Quantum free energy of a sextic well with a negative quartic term at T = 1/4

With ħ and Boltzmann's constant 1, H = p²/2 + V on the whole line, and V = (1/4)x⁶ − (3/4)x⁴ + x² + (1/2)x. Bound F = −T ln Z, where Z = tr e^(−H/T).

Bounds are rounded outwards (lower ones down, upper ones up), and the gaps between them come from the printed numbers, unless stated otherwise.

Take a Gaussian state centred at −4/15 with variances 1/3 in x and 16/21 in p. By Wick, ⟨x⁶⟩ ≈ 0.9368, ⟨x⁴⟩ ≈ 0.4806 and ⟨x²⟩ ≈ 0.4044, so ⟨H⟩ ≈ 0.3810 + 0.2342 − 0.3605 + 0.4044 − 0.1333 ≈ 0.5258. The variances' product is (n + ½)² = 16/63, and that Bose occupation n gives the entropy S = (n + 1)ln(n + 1) − n ln n ≈ 0.0258. Any state has ⟨H⟩ − TS ≥ F (Gibbs–Bogoliubov), so F ≤ 0.5194.

Oscillator states |n⟩ of frequency 10/7 about −2/7 have ⟨H⟩ ≈ 0.214375n³ − 0.00468750n² + 1.27714n + 0.518888, whose lowest values are 0.519, 2.006, 4.769, 10.096, 19.272. By Peierls's inequality their Boltzmann factors sum to at most Z, so all those with n ≤ 39 together give F ≤ 0.5183.

From below, V = (7/16)x² + (1/2)x + P with P = ((1/4)x²)(x² − 3/2)² ≥ 0. Dropping P lowers every level, and leaves a harmonic well with floor −1/7 at −4/7 and ω² = 7/8. The floor plus T ln(2 sinh(ω/2T)), about −0.1429 + 0.4617, gives F ≥ 0.3188.

Golden–Thompson, tr e^(A+B) ≤ tr e^A e^B, puts F above its classical value: Z ≤ √(T/2π) ∫e^(−V/T). The first factor is 0.1995, and interval arithmetic puts the integral at most 1.7801, so F ≥ 0.2588. Keeping ω²(x + 3/7)²/2 with the kinetic energy, for ω = 8/7, Mehler's kernel gives Z ≤ √(ω/(2π sinh(ω/T))) ∫exp((κ(x + 3/7)² − V)/T) with κ = ω²/2 − Tω tanh(ω/2T) ≈ 0.3732. The first factor is 0.06134, and with κ unrounded the integral is at most 3.056, so F ≥ 0.4185.

Jensen's inequality for paths about their centroid (Feynman–Hibbs) smears V with variance 1/(12T) = 1/3 into (1/4)x⁶ + (1/2)x⁴ + (3/4)x² + (1/2)x + 2/9. The same formula then bounds Z from below, with an integral of at least 0.4652, so F ≤ 0.5944. Binding paths to their centroid with frequency ω = 3/2 (Feynman–Kleinert) cuts the variance to v = (T/ω²)(u coth u − 1) ≈ 0.22388, where u = ω/2T, and adds T ln(sinh u/u) − ω²v/2 ≈ 0.0496. The potential is then about 0.25x⁶ + 0.08955x⁴ + 0.5564x² + 0.5x + 0.2028. Unrounded, it gives an integral of at least 0.6532, so F ≤ 0.5095.

Another split, picked for its gap in a larger basis, is V = (19/12)x² + (1/2)x − 245/108 + P with P = ((1/4)x² + 5/12)(x² − 7/3)². Now keep P, and let Π project on the harmonic well's lowest states. The levels of ΠHΠ bound F from above. Replacing P by the smaller PΠ(ΠPΠ)⁻¹ΠP (Bazley–Fox) bounds it from below, and changes only finitely many harmonic levels, so the rest sum exactly. Gaps are relative to the estimated mean energy above V's minimum, Δ ≈ 0.560.
states | F ≥ | F ≤ | gap/Δ | time
2 | 0.453 | 0.548 | 17% | <0.01 s
4 | 0.474 | 0.501 | 4.8% | <0.01 s
6 | 0.4825 | 0.4898 | 1.3% | <0.01 s
8 | 0.4836 | 0.4867 | 0.55% | <0.01 s
12 | 0.48443 | 0.48476 | 0.059% | <0.01 s
16 | 0.484515 | 0.484570 | 0.0098% | <0.01 s
24 | 0.4845330 | 0.4845352 | 0.00039% | <0.01 s
With 12 states the first levels lie in [0.4860, 0.4864], [1.742, 1.745], [3.301, 3.311], [5.31, 5.34], [7.67, 7.77]. With the first split, 12 states would leave an unrounded gap of 0.88% of Δ.

These are the bounds on F over a range of temperatures, with each simple method's parameters chosen anew.
T | harmonic: F ≥ | classical: F ≥ | Mehler: F ≥ | 24 states | Gaussian: F ≤ | Peierls: F ≤ | Hibbs: F ≤ | Kleinert: F ≤
1 | −0.174 | 0.058 | 0.128 | [0.183, 0.184] | 0.288 | 0.265 | 0.197 | 0.194
1/2 | 0.241 | 0.285 | 0.389 | [0.445, 0.446] | 0.493 | 0.491 | 0.478 | 0.463
1/4 | 0.318 | 0.258 | 0.418 | [0.484, 0.485] | 0.520 | 0.519 | 0.595 | 0.510
1/8 | 0.324 | 0.174 | 0.405 | [0.486, 0.487] | 0.520 | 0.519 | 1.133 | 0.517
1/16 | 0.324 | 0.097 | 0.386 | [0.486, 0.487] | 0.520 | 0.519 | 6.498 | 0.519